23 spin-polarized electrons in a three-dimensional parabolic dot

N = 23 spin-polarized electrons have H = Σ½(pᵢ² + rᵢ²) + ΣV(rᵢⱼ) on ℝ³, in oscillator units, with V = 10/r for each of 253 pair distances r. This is Hooke's atom with ω = 1/100 in atomic units. E is the ground-state energy.

Bounds are rounded outwards (lower ones down, upper ones up). Gaps come from the printed numbers.

Filling shells gives 1 × 1.5 + 3 × 2.5 + 6 × 3.5 + 10 × 4.5 + 3 × 5.5 = 91.5 for V = 0, of which 90 is internal. Keeping fractions x of the internal kinetic energy and y of the trap leaves 90√(xy).

Tangent: convexity in r² gives 1/r ≥ 3/(2 × 6.2) − r²/(2 × 6.2³). Over 253 pairs that uses 23 × 10/6.2³ = 0.965057 of the trap, so E ≥ 1.5 + 90√0.034943 + 3795/6.2, at least 630.42.

Pairs: give them 0.8 of the kinetic energy and 0.99 of the trap, as 1.6p²/23 + 0.99r²/46 + 10/r each. Its levels are certified to be at least 2.5111 in odd states. So E ≥ 1.5 + 90√(0.2 × 0.01) + 253 × 2.5111 ≥ 640.83. Giving them everything, as Hall and Post do, yields 641.23, which is better.

Onsager: centre a countercharge 23 on the centre of mass, ρ = 0, filling a ball of radius 6.2. Its potential is at least 34.5(1 − ρ²/115.32)/6.2, and its self-energy is 317.4/6.2. Spreading each electron in a ball of radius 6.2/∛23 costs at most 0.9∛23/6.2. As field energy is positive, ΣV + 0.96506 × ½Σρᵢ² ≥ 10 × (76.790 − 9.495) up to rounding, so E ≥ 1.5 + 90√0.03494 + 672.950, at least 691.27.

From above, average the C(15, 3) determinants of least quanta at internal frequency Ω. By relative quanta q, with 1/r in units of √(Ω/2π):
q | pairs | ⟨1/r⟩ | product
1 | 1659/16 | 4/3 | 138.250
3 | 815/8 | 1 | 101.875
5 | 687/16 | 5/6 | 35.781
7 | 9/2 | 35/48 | 3.281
The sum is 279.187, so the energy is 1.5 + 45(Ω + 1/Ω) + 1113.795√Ω, and Ω = 0.18 gives E ≤ 732.15.

Relative to the shift 732.15 − 91.5, the gaps are 16% for the tangent, 14% for pairs and 6.4% for Onsager, so 691.27 ≤ E ≤ 732.15.

For other N:
N | free | tangent point | tangent bound | radius | Onsager | Ω | upper
11 | 34.5 | 4.9 | 178.28 | 4.9 | 187.22 | 0.24 | 203.63
22 | 86 | 6.15 | 584.58 | 6.1 | 639.46 | 0.19 | 678.16
24 | 97 | 6.3 | 677.78 | 6.3 | 744.60 | 0.18 | 787.74
46 | 229 | 7.8 | 2031.72 | 7.8 | 2292.69 | 0.14 | 2386.58